Bounds on the magnetization curve of the mixed-spin (1/2, 1) Heisenberg antiferromagnet on a planar tiling (3⁶; 3².4.3².4; 3².4²; 4⁶), J = (1, 1, 1, 1)

Spins 1/2 (A, B and D sites) and 1 (C sites) sit on an infinite planar tiling with the polygons (3⁶; 3².4.3².4; 3².4²; 4⁶) around its vertices. Its 2D cell has twelve sites (A1 to A3, B1, B2, C, D1 to D6), and B2(−1,0) is B2 shifted by (−1,0) cells. Each cell's 30 bonds form four symmetry classes:
class 1, J₁ = 1: A1–B1, A1–B2(−1,0), A2–B1, A2–B2, A3–B1, A3–B2(−1,1) (making a connected net)
class 2, J₂ = 1: A1–D1, A1–D3, A1–D5(−1,0), A1–D6, A2–D1, A2–D2, A2–D4, A2–D5, A3–D2, A3–D3(0,1), A3–D4(−1,1), A3–D6 (making a connected net)
class 3, J₃ = 1: B1–D1, B1–D2, B1–D6, B2–D3(1,0), B2–D4, B2–D5 (making three-arm stars)
class 4, J₄ = 1: C–D1, C–D2(0,−1), C–D3, C–D4, C–D5(0,−1), C–D6(1,−1) (making six-arm stars)
H = Σ J Sᵢ·Sⱼ − h Σ Sᶻᵢ counts each bond once, with ħ = 1. Bound the ground-state energy per site e at every h ≥ 0, and the field h* at which all spins become polarized.

Decimal bounds and ranges are rounded outwards (lower ends down, upper ends up), the cone's coefficient of sin²θ up and its highest h down. Gaps and the trial energy's size come from the rounded bounds.

Let c₁, c₂, c₃, c₄ be the mean of ⟨S·S⟩ over each class, and m that of ⟨Sᶻ⟩, which by site letter is m = (1/4)m(A) + (1/6)m(B) + (1/12)m(C) + (1/2)m(D). Then e = (1/2)c₁ + c₂ + (1/2)c₃ + (1/2)c₄ − hm. A piece with total spin T has Tᶻ ≤ T, so any rising line under its levels, plotted against T, is an operator inequality in Tᶻ. Averaged over the piece's symmetry copies, it holds for these means in any state. S₁, S₂, … are a piece's spins as listed, and a sum of spins shares its letter with its quantum number.

The bond A1–B1 has levels −3/4, 1/4 at T = 0, 1, so c₁ ≥ max[−3/4, m(A) + m(B) − 3/4].
The bond A1–D1 likewise gives c₂ ≥ max[−3/4, m(A) + m(D) − 3/4].
The bond B1–D1 likewise gives c₃ ≥ max[−3/4, m(B) + m(D) − 3/4].
The bond D1–C has levels −1, 1/2 at T = 1/2, 3/2, so c₄ ≥ max[−1, (3/2)m(C) + (3/2)m(D) − 7/4].
(a) On the triangle {A2, B1, D1}, T = S₁+S₂+S₃ gives S₁·S₂ + S₁·S₃ + S₂·S₃ = (1/2)T(T+1) − 9/8. Its lowest level for each T is −3/4, 3/4 at T = 1/2, 3/2, and Tᶻ averages to m(A) + m(B) + m(D). So
  c₁ + c₂ + c₃ ≥ max[−3/4, (3/2)m(A) + (3/2)m(B) + (3/2)m(D) − 3/2].
(b) On the six-arm star {C, D1, D3, D4, D2(0,−1), D5(0,−1), D6(1,−1)}, K = S₂+…+S₇ and T = S₁+K give S₁·K = (1/2)T(T+1) − (1/2)K(K+1) − 1. Its lowest level for each T is −2, −3, −4, −1, 3 at T = 0, 1, 2, 3, 4, and Tᶻ averages to m(C) + 6m(D). So
  6c₄ ≥ max[−4, 3m(C) + 18m(D) − 10, 4m(C) + 24m(D) − 13].
(c) On the four-arm star {A1, D1, D3, D6, D5(−1,0)}, K = S₂+S₃+S₄+S₅ and T = S₁+K give S₁·K = (1/2)T(T+1) − (1/2)K(K+1) − 3/8. Its lowest level for each T is −1, −3/2, 1 at T = 1/2, 3/2, 5/2, and Tᶻ averages to m(A) + 4m(D). So
  4c₂ ≥ max[−3/2, (5/2)m(A) + 10m(D) − 21/4].

Minimizing e under these, with c₁ ≤ 1/4, c₂ ≤ 1/4, c₃ ≤ 1/4, c₄ ≤ 1/2, |m(A)| ≤ 1/2, |m(B)| ≤ 1/2, |m(C)| ≤ 1 and |m(D)| ≤ 1/2, gives a broken line:
h | optimal c₁, c₂, c₃, c₄ | optimal m(A), m(B), m(C), m(D) | e ≥
0 to 9/2 | −1/180, −3/8, −133/360, −2/3 | 43/360, 1/8, 7/15, 23/90 | −43/48 − (313/1440)h
9/2 to 5 | 131/720, −3/8, 1/180, −2/3 | 43/360, 1/2, 7/15, 23/90 | −59/96 − (403/1440)h
5 to 17/3 | 1/4, 5/36, 7/36, −1/6 | 1/2, 1/2, 2/3, 7/18 | 5/18 − (11/24)h
above 17/3 | 1/4, 1/4, 1/4, 1/2 | 1/2, 1/2, 1, 1/2 | 3/4 − (13/24)h
As e is concave in h, and its slope is at least −13/24, only the corners need proof, each by a positive combination of the inequalities:
  h = 0: e = (1/2)(c₁ + c₂ + c₃) + (1/2)c₄ + (1/2)c₂ ≥ −3/8 − 1/3 − 3/16 = −43/48
  h = 9/2: e = (3/8)(c₂ − m(A) − m(D)) + (3/40)(2c₄ − 3m(C) − 3m(D)) + (1/4)(2c₁ + 2c₂ + 2c₃ − 3m(A) − 3m(B) − 3m(D)) + (1/20)c₄ + (3/20)(2c₄ − m(C) − 6m(D)) + (1/8)c₂ ≥ −9/32 − 21/80 − 3/4 − 1/30 − 1/2 − 3/64 = −1799/960
  h = 5: e = (1/12)(−m(B)) + (1/2)(c₂ − m(A) − m(D)) + (1/12)(2c₄ − 3m(C) − 3m(D)) + (1/4)(2c₁ + 2c₂ + 2c₃ − 3m(A) − 3m(B) − 3m(D)) + (1/6)(2c₄ − m(C) − 6m(D)) ≥ −1/24 − 3/8 − 7/24 − 3/4 − 5/9 = −145/72
  h = 17/3: e = (1/6)(−m(A)) + (7/36)(−m(B)) + (1/2)(c₂ − m(A) − m(D)) + (1/12)(2c₄ − 3m(C) − 3m(D)) + (1/4)(2c₁ + 2c₂ + 2c₃ − 3m(A) − 3m(B) − 3m(D)) + (1/9)(3c₄ − 2m(C) − 12m(D)) ≥ −1/12 − 7/72 − 3/8 − 7/24 − 3/4 − 13/18 = −167/72

Trial states give upper bounds. In the cone state the spins have azimuth 0° at A1, 0° at A2, 0° at A3, 105° at B1, 105° at B2, 30° at C, 210° at D1, 210° at D2, 210° at D3, 210° at D4, 210° at D5, 210° at D6 in every cell, and one polar angle θ. So e ≤ −0.5312 sin²θ + (3/4) cos²θ − (13/24)h cos θ, which is least at cos θ ≈ 0.2114 h, up to 1.
State 1 has all spins up: c₁ = 1/4, c₂ = 1/4, c₃ = 1/4, c₄ = 1/2 and m = 13/24, so e ≤ 3/4 − (13/24)h.

The pieces are added one at a time below. Gaps are relative to 0.531, the size of the trial energy at h = 0. The last column is what the inequalities allow once e is at most the trial energy, before that is rounded.
h | e ≥ from bonds | with (a) | with (b) | with (c) | e ≤ | gap | m over its saturated value
0 | −2.000 | −1.250 | −1.084 | −0.896 | −0.531 (cone) | 69% | ≤ 0.55
1 | −2.042 | −1.459 | −1.270 | −1.114 | −0.588 (cone) | 99% | ≤ 0.66
2 | −2.084 | −1.667 | −1.456 | −1.331 | −0.760 (cone) | 108% | ≤ 0.78
3 | −2.125 | −1.875 | −1.642 | −1.548 | −1.046 (cone) | 95% | 0.09 to 0.89
4 | −2.334 | −2.084 | −1.828 | −1.766 | −1.447 (cone) | 60% | 0.25 to 0.97
5 | −2.542 | −2.292 | −2.014 | −2.014 | −1.958 (state 1) | 11% | 0.39 to 1.00

Above h = 17/3 the lower bound equals the polarized state's energy, so h* ≤ 17/3. The cone is lower than that state up to h = 4.730. Small tilts εu, with u = 2, 2, 2, 0, 0, 3, −2, −2, −2, −2, −2, −2 on A1, A2, A3, B1, B2, C, D1, D2, D3, D4, D5, D6, do better. As Σ(uᵢ − uⱼ)² is 24, 192, 24 and 150 by class, they change a cell's energy by ε²/2 times hΣSᵢuᵢ² − ΣJSᵢSⱼ(uᵢ − uⱼ)² = 27h − 135, which is negative for h < 5. So 5.000 ≤ h* ≤ 5.667.